Casimir bounds for spins 2 on an edge-capped tetrahedron

All 5 sites have spin s = 2. H = Σ J Sᵢ·Sⱼ over 8 bonds:
J = 4 on 1–2, 1–5, 2–5
J = 1 on 1–3, 1–4, 2–3, 2–4, 3–4
Bound E₀, the lowest of its 3125 energies, by splitting H into solvable pieces.

Bounds are rounded outwards (lower ones down, upper ones up). Gaps, the slack and its shares come from the printed numbers.

If H is a sum of pieces, E₀ is at least the sum of their lowest eigenvalues. S(A) sums the spins on the sites A, so S(A)² = Σ s(s+1) + 2Σ Sᵢ·Sⱼ. Two such spins of sizes a and b, coupled to c (written a ⊗ b → c), have S(A)·S(B) = [c(c+1) − a(a+1) − b(b+1)]/2. Images are under the 4 symmetries generated by (3 4) and (1 2).

Minimizing each bond, E₀ ≥ −3×4×2×(2 + 1) − 5×2×(2 + 1) = −102. That would need S₁·S(2,3,4,5) = −4×6 = −24, below its minimum −18.

A star is a site with some of its neighbours. A linear program shares the couplings among stars:
  S₁·S(2,3,5) ≥ −2×(6 + 1) = −14; likewise S₁·S(2,4,5), S₂·S(1,3,5) and S₂·S(1,4,5)
  2 S₅·S(1,2) ≥ −2×2×(4 + 1) = −20
  S₃·S₄ ≥ −2×(2 + 1) = −6
Pairs in several pieces get their full J: 4×1 = 4 on 1–2; 2 + 2×1 = 4 on 1–5 (and pairs equivalent by symmetry). So E₀ ≥ −4×14 − 20 − 6 = −82. No weights do better: ⟨Sᵢ·Sⱼ⟩ = −5 on 1–2, 1–5, 2–5; −4 on 1–3, 1–4, 2–3, 2–4; −6 on 3–4 obeys all such inequalities at this energy. But it makes S(1,2,3,4)² = 24 + 2×(−5 − 4×4 − 6) = −30, below its minimum 0.

Adding triangles and tetrahedra:
  0.5 S(1,2,3,4)² ≥ 0
  1.5 S(1,2,5)² ≥ 0
  S₅·S(1,2) ≥ −2×(4 + 1) = −10
Pairs in several pieces get their full J: 3 + 1 = 4 on 1–2, 1–5. Subtract the squares' s(s+1) terms, 6.5×6 = 39. So E₀ ≥ −10 − 39 = −49. Bicliques such as S(1,2)·S(3,4,5) gain nothing.

S(A)², S(B)² and S(A)·S(B) commute, so mixed pieces are solvable too, bonded or not:
  0.6 S(1,2)·S(3,4,5) + 0.525 S(1,2)² + 0.15 S(3,4,5)² is least at 4 ⊗ 6 → 2: 0.6×(−28) + 0.525×20 + 0.15×42 = 0
  0.4 S(3,4)·S(1,2,5) + 1.025 S(1,2,5)² is least at 4 ⊗ 0 → 4: 0.4×0 + 1.025×0 = 0
  1.35 S₅·S(1,2) + 0.45 S(1,2)² is least at 2 ⊗ 3 → 1: 1.35×(−8) + 0.45×12 = −5.4
  −0.7 S₅·S(3,4) + 0.35 S(3,4)² is least at 2 ⊗ 2 → 4: −0.7×4 + 0.35×6 = −0.7
Pairs in several pieces get their full J: 2.05 + 1.05 + 0.9 = 4 on 1–2; 0.6 + 0.4 = 1 on 1–3; 2.05 + 1.35 + 0.6 = 4 on 1–5; 0.7 + 0.3 = 1 on 3–4; 0.4 + 0.3 − 0.7 = 0 on 3–5. Subtract the squares' s(s+1) terms, 6.175×6 = 37.05. So E₀ ≥ −5.4 − 0.7 − 37.05 = −43.15.

Any state's mean energy bounds E₀ from above. A collinear state with 3, 4, 5 down frustrates 1–2, 3–4 and gives −2×16 − 4×4 + 4 + 16 = −28. In a coupled state Sᵢ acts as gᵢS(A) (projection theorem), with g = 1 at first. Joining A to B adds the energy K times the product S(A)·S(B), where K = Σ J gᵢgⱼ over the bonds between them:
  S₁ with S₅, 2 ⊗ 2 → 2: product (6 − 6 − 6)/2 = −3, K = 4, energy −12; g scales by 1/2 and 1/2.
  S(1,5) with S₂, 2 ⊗ 2 → 0: product (0 − 6 − 6)/2 = −6, K = 2×4×(1/2) = 4, energy −24.
  S₃ with S₄, 2 ⊗ 2 → 0: product (0 − 6 − 6)/2 = −6, K = 1, energy −6.
So E₀ ≤ −12 − 24 − 6 = −42, with S = 0.

method | certified E₀ | relative gap to −42.000
8 bonds | ≥ −102.000 | 143%
+ 31 stars | ≥ −82.000 | 95.2%
+ 6 triangles and tetrahedra | ≥ −49.000 | 17%
+ 6 bicliques | ≥ −49.000 | 17%
4 pieces as above | ≥ −43.150 | 2.7%
best mixed pieces found (<0.1 s) | ≥ −43.143 | 2.7%
SDP, ⟨O†O⟩ ≥ 0 for O linear in the spins (5 moments, <0.1 s) | ≥ −46.001 | 9.5%
SDP, O quadratic (27 moments, <0.1 s) | ≥ −42.393 | 0.94%
collinear | ≤ −28.000 | 33%
coupled | ≤ −42.000 | 0
diagonalization (blocks ≤ 70, <0.1 s) | −42.0001 to −41.9999 | <0.001%

Uncertified ⟨Sᵢ·Sⱼ⟩, averaged over images, in the ground state (coupled state in brackets): −3.00 (−3.00) on 1–2, 0.00 (0.00) on 1–3, −3.00 (−3.00) on 1–5, −6.00 (−6.00) on 3–4. The last split's slack, −42 + 43.15 = 1.15, divides among its pieces by how far their means in that state (from unrounded correlations) exceed their minima:
piece | mean | minimum | share with images
−0.7 S₅·S(3,4) + 0.35 S(3,4)² | 0.00 | −0.7 | 61%
0.6 S(1,2)·S(3,4,5) + 0.525 S(1,2)² + 0.15 S(3,4,5)² | 0.45 | 0 | 39%
0.4 S(3,4)·S(1,2,5) + 1.025 S(1,2,5)² | 0 | 0 | 0%
1.35 S₅·S(1,2) + 0.45 S(1,2)² | −5.4 | −5.4 | 0%

Diagonalization finds S = 0 for the ground state. It puts other total spins, led by 1, above −41.9344, so at least 0.0656 higher.